Quantum Max Cut on a graph with 7 vertices and 12 edges

On 7 qubits, hᵢⱼ = (1 − SWAPᵢⱼ)/2 projects on a singlet. Bound the top eigenvalue λ of Σ hᵢⱼ over the 12 edges 1–2, 1–6, 2–3, 2–5, 2–6, 3–4, 3–7, 4–5, 4–7, 5–6, 5–7, 6–7.

Bounds are rounded outwards (lower ones down, upper ones up). Percentages come from the printed bounds, and the share of λ that the matching achieves is rounded down.

Any state's score bounds λ from below. A maximum cut, {1,3,5,7} | {2,4,6}, misses 2–6, 3–7, 5–7, and scores 9/2 as a product state. Singlets on the matching 1–6, 3–7, 4–5 leave 1/4 on the other edges, and score 3 + 9/4 = 5.25.

From above, a star of d edges has Σh ≤ (d+1)/2, so the positive parts of 2⟨h⟩ − 1 form a fractional matching. Its dual, yᵢ + yⱼ ≥ 1 with y = 1/2 on every vertex, gives λ ≤ (12 + 3.5)/2 = 7.75.

Squares of Hermitian operators are nonnegative, and expand by h² = h and {hᵢⱼ, hᵢₖ} = (hᵢⱼ + hᵢₖ − hⱼₖ)/2.
  (7 − 3(h₁₂ + h₂₅) − 4h₂₃ − h₂₆)² = 49 − 21(h₁₂ + h₂₅) − 26h₂₃ − 8h₂₆ − 6(h₁₃ + h₃₅) − 4.5h₁₅ − 1.5(h₁₆ + h₅₆) − 2h₃₆, weight 6
  (2 − (h₂₃ + h₃₄ + h₃₇))² = 4 − 2(h₂₃ + h₃₄ + h₃₇) − 0.5(h₂₄ + h₂₇ + h₄₇), weight 70
  (5 − 3(h₃₄ + h₄₅ + h₄₇))² = 25 − 12(h₃₄ + h₄₅ + h₄₇) − 4.5(h₃₅ + h₃₇ + h₅₇), weight 7
  (7 − 3(h₂₅ + h₅₆ + h₅₇) − 4h₄₅)² = 49 − 18(h₂₅ + h₅₆ + h₅₇) − 22h₄₅ − 6(h₂₄ + h₄₆ + h₄₇) − 4.5(h₂₆ + h₂₇ + h₆₇), weight 9
  (6 − 3h₁₆ − h₂₆ − 2h₅₆ − 4h₆₇)² = 36 − 16.5h₁₆ − 6.5h₂₆ − 12h₅₆ − 20h₆₇ − 1.5h₁₂ − 3h₁₅ − 6h₁₇ − h₂₅ − 2h₂₇ − 4h₅₇, weight 8
  (5 − 2(h₃₇ + h₄₇ + h₅₇) − 3h₆₇)² = 25 − 9(h₃₇ + h₄₇ + h₅₇) − 12h₆₇ − 2(h₃₄ + h₃₅ + h₄₅) − 3(h₃₆ + h₄₆ + h₅₆), weight 7
  (3 − 2(h₁₂ + h₁₆ + h₂₆))² = 9 − 6(h₁₂ + h₁₆ + h₂₆), weight 26
  (3 − 2(h₃₄ + h₃₇ + h₄₇))² = 9 − 6(h₃₄ + h₃₇ + h₄₇), weight 10
  (3 − 2(h₅₆ + h₅₇ + h₆₇))² = 9 − 6(h₅₆ + h₅₇ + h₆₇), weight 2
The weighted sum is ≥ 0, with constant 6×49 + 70×4 + 7×25 + 9×49 + 8×36 + 7×25 + 26×9 + 10×9 + 2×9 = 1995. Dropping non-edges, each coefficient of −h should reach 296:
  1–2: 6×21 + 8×1.5 + 26×6 = 294, short by 2
  1–6: 6×1.5 + 8×16.5 + 26×6 = 297
  2–3: 6×26 + 70×2 = 296
  2–5: 6×21 + 9×18 + 8×1 = 296
  2–6: 6×8 + 9×4.5 + 8×6.5 + 26×6 = 296.5
  3–4: 70×2 + 7×12 + 7×2 + 10×6 = 298
  3–7: 70×2 + 7×4.5 + 7×9 + 10×6 = 294.5, short by 1.5
  4–5: 7×12 + 9×22 + 7×2 = 296
  4–7: 70×0.5 + 7×12 + 9×6 + 7×9 + 10×6 = 296
  5–6: 6×1.5 + 9×18 + 8×12 + 7×3 + 2×6 = 300
  5–7: 7×4.5 + 9×18 + 8×4 + 7×9 + 2×6 = 300.5
  6–7: 9×4.5 + 8×20 + 7×12 + 2×6 = 296.5
Since h ≤ 1, λ ≤ (1995 + 3.5)/296 < 6.7517.

Diagonalization certifies 6.21688 ≤ λ ≤ 6.21689. Measured from the lower end, the stars are 25% off and these squares 8.6%. At level k of a hierarchy, a semidefinite program finds the best sum of squares of degree-k polynomials in Paulis or swaps:
  Pauli level 1 (21 moments): λ ≤ 8.3671, 35% off
  swap level 1 (126 moments): λ ≤ 6.3411, 2.0% off
  Pauli level 2 (126 moments): λ ≤ 6.2876, 1.1% off
  swap level 2 (231 moments, 2 s): λ ≤ 6.21689, <0.001% off

Uncertified ⟨h⟩ at swap level 1 (in brackets, the top eigenstate): 0.50 (0.38) on 1–2, 0.60 (0.58) on 1–6, 0.70 (0.72) on 2–3, 0.62 (0.63) on 2–5, 0.33 (0.40) on 2–6, 0.59 (0.68) on 3–4, 0.51 (0.39) on 3–7, 0.76 (0.78) on 4–5, 0.30 (0.28) on 4–7, 0.36 (0.32) on 5–6, 0.32 (0.27) on 5–7, 0.74 (0.78) on 6–7. The relaxation puts 7.644 on the 21 pairs within {1…7}, where a total spin ≥ 1/2 allows (7 − 1)(7 + 3)/8 = 7.5. That constraint alone gives 6.2910, closing 40% of the gap.

Total spin 7/2 scores 0. For each lower total spin S, the top eigenvalue, and its bound from swap level 1 with ⟨hS²⟩ = S(S+1)⟨h⟩ imposed:
  S = 5/2, irrep [6,1], dimension 7 − 1 = 6: 3.018; bound 3.019
  S = 3/2, irrep [5,2], dimension 21 − 7 = 14: 5.112; bound 5.162
  S = 1/2, irrep [4,3], dimension 35 − 21 = 14: 6.217; bound 6.284
Only S = 1/2 has a bound reaching λ.

By the printed squares alone, the matching achieves 5.25/6.7517 ≥ 77.7% of λ.